The low levels of LiH₂⁴⁺ as an evenly spaced chain

Nuclei 1–3, of charges 3, 1, 1, are fixed on the z axis at 0, 1.2 and 2.4. An electron in ℝ³, at distances r₁, r₂, r₃ from them, has H = −½Δ − 3/r₁ − 1/r₂ − 1/r₃ in atomic units. Which levels lie below −1.62, and in what order?

Bounds are rounded outwards (lower ones down, upper ones up). Gaps come from the printed bounds, as does the estimate's percentage error, which is rounded down.

The point group is C∞v, and no two sites are equivalent. Sectors with axial angular momentum 0, 1, 2 are σ, π, δ; π is 2-fold. The second level of σ is called 2σ. One s orbital on each of the 3 sites spans 3×σ, and the 9 p orbitals span 3×σ and 3×π.

Charge 3 alone has shells at −9/2, −9/8 and −1/2, and the others add −1.25 at its site. First-order perturbation theory within each shell is uncertified, and its states needn't resemble the true ones. Matched to each sector's levels by rank, it puts 1σ near −5.747, 2σ near −2.600, 1π near −2.057, 3σ near −1.835 and 4σ near −1.316.

By Birman–Schwinger, the levels below −(1.8)²/2 are as many as the eigenvalues above 1.8 of Σ ZᵢPᵢₙ/n, where Zᵢ is site i's charge and Pᵢₙ projects on its shell n of Sturmians (hydrogen orbitals with exponent 1.8) in the inner product of −½Δ + 1.62. Past shell N, replacing 1/n by 0 can only lower that count, and by 1/(N+1) only raise it. The larger count is finite once 5/(N+1) < 1.8, from N = 2 on. Interval arithmetic gives these numbers of levels in each sector, and of states in all:
N | σ | π | others | states | time
2 | 2–6 | 0–2 | 0 | 2–10 | 20 ms
3 | 2–4 | 1 | 0 | 4–6 | 30 ms
4 | 3–4 | 1 | 0 | 5–6 | 30 ms
6 | 4 | 1 | 0 | 6 | 40 ms
Once angular momentum 3 has no level, the centrifugal term empties all higher ones. So exactly 6 states, not counting spin, lie below −1.62.

Moving the exponent from 1.8 until a count changes encloses each level E.
level | N=4 (0.1 s) | N=8 (0.2 s) | N=20 (1.6 s) | functions | last gap/(−E)
1σ | [−6.08, −5.32] | [−5.84, −5.67] | [−5.782, −5.763] | 630 | 0.3%
2σ | [−3.14, −2.92] | [−3.080, −3.042] | [−3.0664, −3.0624] | 630 | 0.1%
3σ | [−2.01, −1.73] | [−1.939, −1.910] | [−1.9297, −1.9276] | 630 | 0.1%
4σ | [−1.99, −1.60] | [−1.849, −1.764] | [−1.817, −1.806] | 630 | 0.6%
1π | [−2.20, −2.06] | [−2.167, −2.153] | [−2.16354, −2.16302] | 570 | 0.02%
Of 4 pairs of levels in different sectors, these columns order 4, 4 and 4. N = 20 proves 1σ < 2σ < 1π < 3σ < 4σ.

The first excitation, to 2σ, costs between 2.69 and 2.72. Among the pairs of levels in different sectors that the first-order estimate orders, these bounds confirm 4 and reverse none. The estimate −1.316 for 4σ is at least 27% too high.

With all lengths times 0.5, N = 20 gives 1σ in [−7.0602, −7.0550], 2σ in [−3.6346, −3.6318], 1π in [−2.61176, −2.61162], 3σ in [−2.2688, −2.2666] and 4σ in [−1.5491, −1.5471]. So these levels have the same order at both sizes.